Relaxation rate of the East model

In equilibrium the sites of an infinite chain independently hold 0 or 1, with probabilities 2/3 and 1/3. Site i is redrawn at rate 1 if site i + 1 is 1, and is frozen otherwise. Bound the generator's gap Δ.

All bounds are rounded outwards (lower ones down, upper ones up). The percentage width comes from the printed bounds, as does the percentage after “at least”, which is rounded down.

Minus the generator is H = Σhᵢ, where hᵢ = g(1 − average over site i), and the rate g depends on the context, which is written with a dot for that site. A site with 1 on its right is always mobile, so that string can spread to free any site, and only constants are invariant.

On 2 free sites (in parentheses) between fixed ones, the nonzero blocks of H are
(00,01,10,11)1: [[1,−1,0,0], [−2,3,0,−1], [0,0,1,−1], [0,−2,−2,4]]/3, characteristic polynomial x(x − 1)(3x² − 6x + 1), eigenvalues 0, (3 − √6)/3, 1, (3 + √6)/3
(01,11)0: [[1,−1], [−2,2]]/3, eigenvalues 0, 1

On 3 free sites, the nonzero blocks of H are
(000,001,010,011,100,101,110,111)1: [[1,−1,0,0,0,0,0,0], [−2,3,0,−1,0,0,0,0], [0,0,2,−1,0,0,−1,0], [0,−2,−2,5,0,0,0,−1], [0,0,0,0,1,−1,0,0], [0,0,0,0,−2,3,0,−1], [0,0,−2,0,0,0,3,−1], [0,0,0,−2,0,−2,−2,6]]/3, characteristic polynomial x(x − 1)²(3x² − 6x + 1)(9x³ − 36x² + 33x − 2), eigenvalues 0, 0.0652, (3 − √6)/3, 1 (×2), 1.29, …
(001,011,101,111)0: [[1,−1,0,0], [−2,3,0,−1], [0,0,1,−1], [0,−2,−2,4]]/3, characteristic polynomial x(x − 1)(3x² − 6x + 1), eigenvalues 0, (3 − √6)/3, 1, (3 + √6)/3
(010,110)0: [[1,−1], [−2,2]]/3, eigenvalues 0, 1

Upper bounds. A test function Σₓe^(ikx)uₓ gives Δ ≤ f/S, its Dirichlet form over its variance, per site. Below, [w] is 1 where the string w occurs and 0 elsewhere. For u = [000000] at k = 0, f sums probability × rate × |change|² over one direction of each move that contributes: 00000(1→0)1 32/2187 × 2/3 × 1. S is the Fourier sum of the covariances at all distances, and both come from unrounded values. The best few distinct bounds from each length of string, with k the best multiple of π/2 or π/3 for each u:
u | mean | covariance at distance 0, 1, … | k | S | f | Δ ≤
[0] | 2/3 | 2/9 | 0 | 2/9 | 2/27 | 1/3
[00] | 4/9 | 20/81, 8/81 | 0 | 4/9 | 4/81 | 1/9
[10] | 2/9 | 14/81, −4/81 | π | 22/81 | 2/81 | 1/11
[000] | 8/27 | 152/729, 80/729, 32/729 | 0 | 376/729 | 8/243 | 3/47
[100] | 4/27 | 92/729, −16/729, −16/729 | π/2 | 124/729 | 4/243 | 3/31
[0000] | 16/81 | 1040/6561, 608/6561, 320/6561, 128/6561 | 0 | 3152/6561 | 16/729 | 9/197
[00000] | 32/243 | 0.114, 0.0704, 0.0412, 0.0217, … | 0 | 7840/19683 | 32/2187 | 9/245
[000000] | 64/729 | 0.0801, 0.0508, 0.0313, 0.0183, … | 0 | 163648/531441 | 64/6561 | 81/2557
Optimizing u on 2, 3, 7, 9 sites (2, 4, 64, 256 parameters, 0.4 s) gives Δ ≤ 0.0894, 0.0472, 0.0151, 0.0119.

Lower bounds. Let εₘ be the least nonzero level of m consecutive terms with the worst fixed boundary. Terms more than 1 apart commute, so their products are ≥ 0, and ‖h‖ ≤ 1. Squaring the block and adding its translates, as Knabe did, then gives Δ ≥ (mεₘ − 1)/(m − 1), which no length below makes positive. More flexibly, a semidefinite program makes Σᵢⱼhᵢhⱼ/(m − |i − j|) − γΣhᵢ/m + Y⊗1 − 1⊗Y ≥ 0 on the block, where Y acts on the excited states of m − 1 terms, within each class of strings that they connect. Over all translates Y cancels and only distant products are missing, so H² ≥ γH and Δ ≥ γ.
m | largest matrix | εₘ ≥ | that boundary | unknowns in Y | γ | seconds
2 | 4 | 0.1835 | …1 | 1 | fails (≈ −0.63) | 0.01
3 | 8 | 0.0651 | …1 | 7 | fails (≈ −0.088) | 0.01
4 | 16 | 0.0387 | …1 | 35 | fails (≈ −0.037) | 0.02
5 | 32 | 0.0261 | …1 | 155 | fails (≈ −0.013) | 0.05
6 | 64 | 0.0201 | …1 | 651 | fails (≈ −0.0033) | 0.3
7 | 128 | 0.0165 | …1 | 2667 | 0.000460 | 6
8 | 256 | 0.0142 | …1 | – | not run | 0.06
9 | 512 | 0.0125 | …1 | – | not run | 0.2

What mattered at m = 7. Each version of that inequality is limited by a worst block state (uncertified), whose products at distance 0, 1, … add up to about the best γ, in units of its energy. With Y = 0 it has 5.9, 15.5, 18.1, 21.0, 18.1, 15.5, 5.9% of its energy on successive terms, whereas Y forces equal shares.
version | products by distance | γ
Y = 0 | 1.000, −1.278, 0.152, 0.009, 0.004, 0.001, 0.0003 | none
no products beyond distance 1 | 1.000, −1.233 | none
full | 1.0000, −1.1426, 0.1283, 0.0082, 0.0044, 0.0019, 0.0003 | 0.000460

So 0.000460 ≤ Δ ≤ 0.0119, a width of 96% of the upper bound. The level ε₉ exceeds Δ by at least 5.0%.